Inner projections for two electrons on a ring

Two spin-polarized electrons on a ring have H = ½(p₁² + p₂²) + V, with V = 0.8/r along the chord r, for unit radius. For a radius of 0.8 bohr the energy is E/0.64 hartree. E is the second level with total angular momentum 1.

Bounds are rounded outwards (lower ones down, upper ones up). Gaps come from the printed numbers.

Write the state as f(r) times the free state with momenta 0 and 1. On f, H = 1/2 + K + V, and means ⟨…⟩ have the weight r²/(4 − r²)^(1/2) on [0, 2]. Here Krᵏ = ¼k(k + 2) rᵏ − k(k + 1) rᵏ⁻², so Kr = −2/r + (3/4)r and Kr² = −6 + 2r². Its levels are 0, 2, 6, 12, … ⟨Krᵏ⟩ = 0 and ⟨r⟩ = μ = (16/3)/π ≈ 1.697653 give ⟨r⁻¹⟩ = (3/8)μ, ⟨r²⟩ = 3, ⟨r³⟩ = (16/5)μ, ⟨r⁴⟩ = 10 and ⟨r⁵⟩ = (384/35)μ.

Schwarz's inequality gives V ≥ |g⟩⟨g|/⟨g²/V⟩ for any g. Choosing g = (K − ε)f makes this weaker repulsion solvable: it lifts as many of K's levels above ε as the quadratic form G = ⟨fg⟩ + ⟨g²/V⟩ has negative directions. Try f = 1 − (1/3)r², with Kf = 2 − (2/3)r² and 1/V = r/0.8:
⟨f²⟩ = ⟨1 − (2/3)r² + (1/9)r⁴⟩ = 1 − 2 + 10/9 = 1/9
⟨rf²⟩ = ⟨r − (2/3)r³ + (1/9)r⁵⟩ = μ − (32/15)μ + (128/105)μ = (3/35)μ.
So G ≈ 0.18189(ε − 2)² − 0.11111(ε − 2), negative from 2.000 to 2.611. Hence E − 1/2 ≥ 2.610.

At ε = 2.747, one of two levels must be lifted:
f = 1 + 0.661r − 0.696r²
g = −1.322/r + 1.429 − 1.320017r + 0.519912r²
⟨fg⟩ ≈ ⟨−1.322/r + 0.555158 + 0.544664r − 1.347203r² + 1.262394r³ − 0.3618588r⁴⟩ ≈ −0.16406
⟨g²/V⟩ ≈ ⟨2.184605/r − 4.722845 + 6.915207r − 6.43407r² + 4.035442r³ − 1.715732r⁴ + 0.3378856r⁵⟩ ≈ 0.16385.
G ≈ −0.00021 < 0, so E − 1/2 ≥ 2.747. Bazley's projection on 2, 3, 4, 8 and 16 of K's eigenfunctions gives 2.651, 2.717, 2.736, 2.7528 and 2.7566.

Building f from the first n of 1, r, r², …, with Rayleigh–Ritz in the same, encloses E − 1/2. Gaps are relative to V's shift of this level, about 0.758.
n | lower | upper | gap | time
3 | 2.747 | 2.760 | 1.7% | 10 ms
4 | 2.757871 | 2.757913 | 0.0055% | 20 ms
6 | 2.7579100801 | 2.7579100891 | 1.2×10⁻⁶% | 20 ms
So 3.2579100801 ≤ E ≤ 3.2579100891.